Weighted clusters for the SU(4) Heisenberg model on a five-coordinated tetragonal net, J = (1, 1, 1)

SU(4) spins, each with four colours, sit on an infinite five-coordinated tetragonal net. Its 3D cell has four sites (A1 to A4), and A1(0,0,1) is A1 shifted by (0,0,1) cells. Each cell's ten bonds form three symmetry classes:
class 1, J₁ = 1: A1–A1(0,0,1), A2–A2(0,0,1), A3–A3(0,0,1), A4–A4(0,0,1) (making chains)
class 2, J₂ = 1: A1–A2, A1–A3(0,1,−1), A2–A4(0,1,2), A3–A4 (making chains)
class 3, J₃ = 1: A1–A4(1,1,0), A2–A3 (making dimers)
H = Σ J Pᵢⱼ counts each bond once. Pᵢⱼ swaps two sites' colours. Bound the ground-state energy per site, e.

Bounds are rounded outwards (lower ones down, upper ones up), and a tiny safety margin can shift even round values. Unless stated otherwise, gaps and percentages come from the printed numbers.

Let p₁, p₂, p₃ be the means of ⟨P⟩ over each class. Then e = p₁ + p₂ + 0.5 p₃. The contents of Young diagrams with at most four rows show 2p₁ + 2p₂ + p₃ ≥ −3 on a five-arm star (A1, A2, A1(0,0,1), A1(0,0,−1), A3(0,1,−1), A4(1,1,0)). Multiplying by 0.5 gives e ≥ −1.5000.

Any state bounds e from above. These repeat a unit along the given cell vectors, perhaps with commuting or disjoint gates on top, so that interval arithmetic can evaluate them on the infinite lattice.
optimized unit | repeated by | e ≤
eight unentangled spins | (1,0,0) (0,1,0) (0,0,2) | 10⁻⁶
two 8-site clusters | (1,0,0) (0,2,1) (0,0,2) | −0.6799
two 8-site clusters joined by eight 2-site gates | (1,0,0) (0,2,0) (0,0,2) | −0.7009

For Anderson's cluster bound, spread one cell's total couplings, 4 for p₁, 4 for p₂ and 2 for p₃, over the matching terms in a cluster, to make an operator W. Averaged over its symmetry copies, ⟨W⟩ = 4e in the ground state, so e ≥ λ/4 for its lowest eigenvalue λ. The weights can be tuned, and other terms added with weights that cancel over equivalent places, since neither changes that average. These are three of 16 clusters tried with tuned weights, each the best trade-off of bound and simplicity in its size range, except II, picked as a weaker contrast:
I, A1 with its five neighbours and two further sites: A1, A4(1,1,0), A1(0,0,1), A1(0,0,−1), A2, A3(0,1,−1), A2(0,0,1), A3(0,1,−2)
II, a square with four of its twelve neighbours: A1, A1(0,0,1), A4(1,1,1), A4(1,1,0), A2(0,0,1), A3(0,1,−1), A2(1,0,−2), A3(1,1,1)
III, A1 with its five neighbours and four further sites: A1, A4(1,1,0), A1(0,0,1), A1(0,0,−1), A2, A3(0,1,−1), A2(0,0,−1), A3(0,1,0), A4(1,1,1), A4(1,1,−1)

The table has certified lower bounds on e, with the number of free weights in brackets. The gap is from a row's best bound to the best trial state's energy, relative to 1.3259, that state's depth below the infinite-temperature energy 0.625.
cluster | sites | bonds by class | equal weights | tuned weights | added pair terms | added three-site terms | gap | seconds
I | 8 | 4+4+1 | −1.7599 | −1.5001 (2) | −1.5001 (3) | −1.5001 (8) | 60% | 0.6
II | 8 | 2+4+2 | −1.9504 | none free | none free | none free | 94% | 0.1
III | 10 | 6+4+3 | −1.6691 | −1.4538 (4) | −1.4415 (10) | not run | 56% | 5
On III, tuned weights close 22% of the gap from −1.6691 and added pair terms 1.3%.

Number the sites of III from 1 to 10. Each row's terms share its weight evenly.
for | terms | equal weight | mean in a ground state of that W | tuned weight
p₁ | 1–3, 1–4 | 4/3 | −0.381 | 3
p₁ | 2–9, 2–10 | 4/3 | −0.846 | 0.4
p₁ | 5–7, 6–8 | 4/3 | −0.863 | 0.6
p₂ | 1–5, 1–6 | 2 | −0.648 | 3.8
p₂ | 3–8, 4–7 | 2 | −0.914 | 0.2
p₃ | 1–2 | 2/3 | −0.078 | 1.7
p₃ | 3–9, 4–10 | 4/3 | −0.536 | 0.3
Equal weights let p₁ be −0.863 on 5–7 but −0.381 on the equivalent 1–3. Tuning gives these two terms the weights 0.30 and 1.5, and both means become −0.280 in a mixture of the tuned W's lowest states. For the Young diagrams [3,3,3,1], [3,3,2,2], [4,2,2,2], [4,3,2,1], [4,4,1,1], W's lowest levels are −5.8177, −5.8067, −5.7507, −5.7157, −5.6033, and no other sector goes below the least of them. With these rounded weights, interval Cholesky factorization proves W ≥ −5.8177, so e ≥ −1.4545. The table's −1.4538 comes from a separate certificate, with the weights tuned to seven decimals.

That optimum still tells apart operators that the lattice makes equivalent. Added terms equalize the sets (a), (b) and (c) in turn, each the best of up to four tried, using three of the six further free weights.
set | added terms | mean just before its turn | weight
(a) | P on 2–7, 2–8 | 0.390 | 0.24
(a) | P on 5–9, 6–10 | 0.152 | −0.24
(b) | P on 1–7, 1–8 | 0.289 | 0.24
(b) | P on 3–5, 4–6 | 0.125 | −0.24
(c) | P on 5–8, 6–7 | 0.336 | 0.05
(c) | P on 7–8 | −0.042 | −0.05
The seven earlier weights are now 2.9, 0.44, 0.66, 3.7, 0.3, 1.75, 0.25. With this rounding, W ≥ −5.7724, so e ≥ −1.4431, a gain of 0.0114. With unrounded weights, the three steps bring 36.4%, 44.4% and 19.2% of the gain. The table's −1.4415 comes from a separate certificate, with all ten free weights tuned to seven decimals.

The best lower bound is the table's entry for III with added pair terms, whose certificate isn't printed. So −1.4415 ≤ e ≤ −0.7009, which is 0.7009 to 1.4415 below the unentangled state's 0.
uncertified mean | optimum of cluster III | best trial state | difference × coefficient in e
p₁ | −0.2623 | −0.2828 | −0.0205
p₂ | −0.8135 | −0.3685 | 0.4450
p₃ | −0.7312 | −0.0994 | 0.3159
The last column adds up to 0.7404, which differs from cluster III's gap of 0.7406 owing to rounding.

Retuning cluster I, without added terms, at other values of J₂ gives these bounds, beside its uncertified means:
J₂ | e ≥ | p₁ | p₂ | p₃
0.25 | −1.4504 | −0.99 | 0.15 | −0.99
0.5 | −1.4281 | −0.95 | 0.03 | −0.98
0.75 | −1.4373 | −0.86 | −0.11 | −0.98
1.25 | −1.6841 | −0.15 | −0.85 | −0.94
1.5 | −1.9074 | −0.09 | −0.92 | −0.87
2 | −2.3784 | −0.03 | −0.96 | −0.88